Band minimum with Rashba spin–orbit coupling, in a rectangular lattice with plane group p2gg

A spin-½ particle in the infinite plane has H = p² + 0.8 p₁σy − 0.8 p₂σx + V, where p₁ and p₂ are the components of −i∇ along ∇x and across it (on the side of ∇y), and

V = −1.5 C₁ − 0.5 C₂
C₁ = cos x cos y
C₂ = sin x sin 2y

The coordinates are the phases bᵢ·r of the cell's reciprocal basis, so ∇² = ∂x² + 1.5∂y², with energies in units of ħ²b₁²/2m. Reciprocal vectors G = (h, j) have integer entries, and |G|² = h² + 1.5j². Bound its least energy E₁ over all Bloch vectors.

Bounds are rounded outwards (lower ones down, upper ones up), and squared distances are rounded up. Percentages come from the printed numbers.

Term by term V ≥ −(1.5×1 + 0.5×1) = −2, and subdividing the cell proves V ≥ v = −1.51. First bound E₀, the least energy of p² + V, whose eigenfunction is positive and so fully symmetric.

function | t = p² | mean square
f₁ = 1 | 0 | 1
f₂ = cos x cos y | 2.5 | 1/4
f₃ = cos 2x | 4 | 1/2
f₄ = sin 2x sin y | 5.5 | 1/4
f₅ = cos 2y | 6 | 1/2
f₆ = sin x sin 2y | 7 | 1/4
f₇ = cos 2x cos 2y | 10 | 1/4
f₈ = sin 2x sin 3y | 17.5 | 1/4

C₁f₁ = f₂
C₂f₁ = f₆
Vf₁ = −1.5 f₂ − 0.5 f₆
C₁f₂ = (1/4) f₁ + (1/4) f₃ + (1/4) f₅ + (1/4) f₇
C₂f₂ = (1/4) f₄ + (1/4) f₈
Vf₂ = −0.375 f₁ − 0.375 f₃ − 0.125 f₄ − 0.375 f₅ − 0.375 f₇ − 0.125 f₈

Orthogonal to f₁ and f₂, p² + V ≥ t + v ≥ 4 − 1.51 = 2.49. So E = −0.232 is a lower bound if the Schur complement of p² + V − E on f₁ and f₂ is nonnegative. Each other function lowers that by at most the product of its couplings over t + v − E, which leaves [[a, b], [b, c]], with
a = 0.232 − 0.0625/5.722 ≥ 0.221
c = 0.683 − 0.0703125/2.722 − (1/256)/4.222 − 0.0703125/4.722 − (9/256)/8.722 − (1/256)/16.222 ≥ 0.637
b = −0.375
As a > 0 and ac ≥ b², E₀ ≥ −0.232. From above, f₁ + u f₂ has energy (−0.75 u + 0.625 u²)/(1 + 0.25 u²), and u = 0.55 gives E₀ ≤ −0.207. More functions give −0.2253 ≤ E₀ ≤ −0.2252.

Without V the least energy is min [p² − 0.8 |p|] = −0.16, so E₁ ≥ −1.670. Multiplying the minimizing spinor plane wave by that eigenfunction gives E₁ ≤ E₀ − 0.16 ≤ −0.385. Completing squares, H = (p₁ + 0.4σy)² + (p₂ − 0.4σx)² − 0.32 + V. A gauge field, even a matrix one, can't bring the kinetic energy below that of the spinor's modulus, so this diamagnetic inequality gives E₁ ≥ E₀ − 0.32 ≥ −0.546. Or give a share s of p² to the spin terms and the rest to V, and add the two parts' least energies. These rows include the best of s = 0.1, 0.2, …, 0.9:

s | spin part ≥ | lattice part ≥ | E₁ ≥
0.3 | −0.534 | −0.311 | −0.845
0.5 | −0.320 | −0.411 | −0.731
0.7 | −0.229 | −0.586 | −0.815

V's symmetries, with the spin turned to match, and time reversal leave 1/4 of the zone, a quadrilateral with corners Γ = (0, 0), X = (1/2, 0), Y = (0, 1/2) and S = (1/2, 1/2). Keep 142 spinor waves, and use H ≥ p² − 0.8 |p| − 1.51 on the rest, with |p| ≥ |G| − max |k|, in a Schur complement at energy 0.7, to get a lower matrix. Cut the domain into cells, and let μ be the lower matrix's least eigenvalue at k, which is at most the lowest band there. For any point c, μ − |k − c|² is concave in k, so its least value at the corners bounds the whole cell. With rounded entries, eight triangles give E₁ ≥ −0.451:

corners | μ there | c | squared distance to c | least difference
Γ, Y, (1/4, 1/4) | −0.288, −0.396, −0.411 | (0.08, 0.32) | 0.160, 0.055, 0.037 | −0.451
Γ, (1/4, 0), (1/4, 1/4) | −0.288, −0.400, −0.411 | (0.25, 0.14) | 0.092, 0.030, 0.019 | −0.430
(1/4, 0), (3/8, 1/8), (1/4, 1/4) | −0.400, −0.418, −0.411 | (0.27, 0.14) | 0.030, 0.012, 0.019 | −0.430
(1/4, 0), X, (3/8, 1/8) | −0.400, −0.418, −0.418 | (0.41, 0.04) | 0.028, 0.011, 0.013 | −0.431
(1/4, 1/4), Y, S | −0.411, −0.396, −0.288 | (0.14, 0.37) | 0.034, 0.045, 0.155 | −0.445
(1/4, 1/4), (3/8, 1/8), (1/2, 1/4) | −0.411, −0.418, −0.390 | (0.33, 0.18) | 0.014, 0.007, 0.037 | −0.427
(1/4, 1/4), (1/2, 1/4), S | −0.411, −0.390, −0.288 | (0.33, 0.25) | 0.007, 0.029, 0.123 | −0.419
(3/8, 1/8), X, (1/2, 1/4) | −0.418, −0.418, −0.390 | (0.48, 0.09) | 0.013, 0.013, 0.039 | −0.431

Ritz's value at (27/64, 0), found by the bisection below, gives E₁ ≤ −0.422030. The slack is the distance to the best upper bound, as a share of E₀ − E₁ ≈ 0.197. Now bisect the worst cell repeatedly, each half keeping its parent's bound if that is better. Here the corner values and distances aren't rounded.

method | E₁ ≥ | slack | time
diamagnetic | −0.546 | 63% | –
sharing, s = 0.5 | −0.731 | 157% | –
two triangles | −0.472 | 25% | 36 ms
eight triangles | −0.449 | 14% | 0.2 s
30 triangles | −0.42296 | 0.47% | 0.9 s
120 triangles | −0.422034 | 0.0020% | 3.7 s

So −0.422034 ≤ E₁ ≤ −0.422030. At Γ the band is at least −0.288, so the minimum isn't there. The spin terms gain between 1.22 and 1.24 times what they do without V. At other couplings:

spin–orbit terms times | E₀ − E₁ | without V | a near-best k
0.5 | [0.047, 0.048] | 0.040 | (0.20, 0)
1 | [0.196, 0.197] | 0.160 | (0.42, 0)
1.5 | [0.463, 0.464] | 0.360 | (0, 0.39)